Completing the square for H₅⁴⁺ as a centred square

Nucleus 1 (charge 1) is at (0,0,0); nuclei 2–5 (charge 1) are at height z = 0, 2 from the z axis, at azimuths 0°, 90°, 180° and 270°. They are held fixed. An electron in ℝ³, at distances r₁, …, r₅ from them, has H = −½Δ − 1/r₁ − … − 1/r₅ in atomic units. We bound its ground energy E from below by an inequality that holds point by point.

Bounds are rounded outwards (lower ones down, upper ones up), and the proved floor on W also leaves a small margin. Gaps, and the percentages of them closed, come from the printed numbers.

For any real vector field F, ‖∇ψ + Fψ‖² ≥ 0 shows that E is at least the infimum of W = V + ½div F − ½|F|², V being H's potential. With unit vectors uᵢ pointing away from the nuclei, div uᵢ = 2/rᵢ. So F = u₁ + u₂ + u₃ + u₄ + u₅ cancels V exactly, but reaches |F| = 5 far away and proves only E ≥ −12.5.

The point group D₄h makes the sites within {2–5} equivalent. The distances are
site | to 1 | to 2 | to 3 | to 4 | to 5
1 | 0 | 2 | 2 | 2 | 2
2 | 2 | 0 | 2.83 | 4 | 2.83

Keep those cusps but let F = Σ fᵢuᵢ weaken with tᵢ = rᵢ/(rᵢ + 2). Then V + ½div F = Σ [(fᵢ − Zᵢ)/rᵢ + ½uᵢ·∇fᵢ], Zᵢ being the charges. Tuning the coefficients, and then searching among round ones nearby, gives
f₁ = 1 − 0.5t₁ + 1.6t₁² + 2.9t₁(t₂+t₃+t₄+t₅),
f₂ = 1 − 2.8t₂ − 4.2t₂² + 2t₂t₁ + 0.8t₂(t₃+t₅) − 0.5t₂t₄,
and the others by symmetry. Far away every t is 1, so Σ fᵢ = 13.7 + 4×(−2.9) = 2.1 and W = −2.205. At some nearer points, in floating point, with W from the two rounded columns before it:
point | all tᵢ | all fᵢ | V + ½div F | ½F² | W
midway 1–2 | 0.33 0.33 0.53 0.60 0.53 | 2.93 0.004 −1.04 −1.39 −1.04 | −2.220 | 0.188 | −2.408
midway 2–3 | 0.41 0.41 0.41 0.61 0.61 | 3.53 −0.32 −0.32 −1.41 −1.41 | −2.043 | 0.517 | −2.560
2 beyond 2, seen from the centroid | 0.67 0.50 0.69 0.75 0.69 | 6.47 −0.42 −1.57 −1.82 −1.57 | −0.981 | 1.015 | −1.996
At a nucleus W stays finite, but can depend on the direction of approach: −2.43 at 1 and −2.34 ± 0.01 at 2. The lowest value that a search finds is −2.5709, at the distances 2.3, 0.49, 3.3, 4.2, 2.7 from the nuclei. Points prove nothing between them, so interval arithmetic covers space, up to symmetry, with about 300000 boxes, and proves W ≥ −2.572 in all of them and beyond. Hence E ≥ −2.572.

W is concave in the coefficients, so tuning them is a convex problem. The proved floors below come from unrounded coefficients, tuned with a penalty on their size and a margin far away to spare boxes; the last column is the optimum without those, on sample points and uncertified. If ten million boxes give no proof, the penalty is raised, and the table counts only the last try. Gaps are measured from the top of −2.4917 ≤ E ≤ −2.4906, which 20 Sturmian shells give in 1.7 s.
terms in fᵢ | coefficients | E ≥ | gap/(−E) | boxes | time | optimum
tᵢ | 2 | −3.61 | 45% | 1000 | 0.6 s | −3.60
up to tᵢ² | 4 | −3.14 | 26% | 9000 | 0.3 s | −3.12
up to tᵢ⁴ | 8 | −2.75 | 10% | 100000 | 0.4 s | −2.74
up to tᵢ², tᵢtⱼ | 8 | −2.539 | 1.9% | 2000000 | 6.0 s | −2.538
up to tᵢ³, tᵢtⱼ | 10 | −2.529 | 1.5% | 500000 | 2.2 s | −2.525
up to tᵢ⁴, tᵢtⱼ, tᵢ²tⱼ, tᵢtⱼ² | 20 | −2.505 | 0.58% | 8000000 | 25 s | −2.496

From the optimum −3.12, two more powers of tᵢ close 60% of the gap, and the products tᵢtⱼ instead close 92%. In the second row, 56% of the optimum's Lagrange multipliers sit within 0.1 of {2–5}, where W swings over −2.12 ± 0.99 with the direction. With the products that swing is ± 0.39. Leaving out one product and its symmetric partners lowers the optimum −2.538 to −2.618 for t₁t₂ (2 apart), but widens the fourth row's optimal gap by under a fifth for t₂t₃ (2.83 apart) or t₂t₄ (4 apart).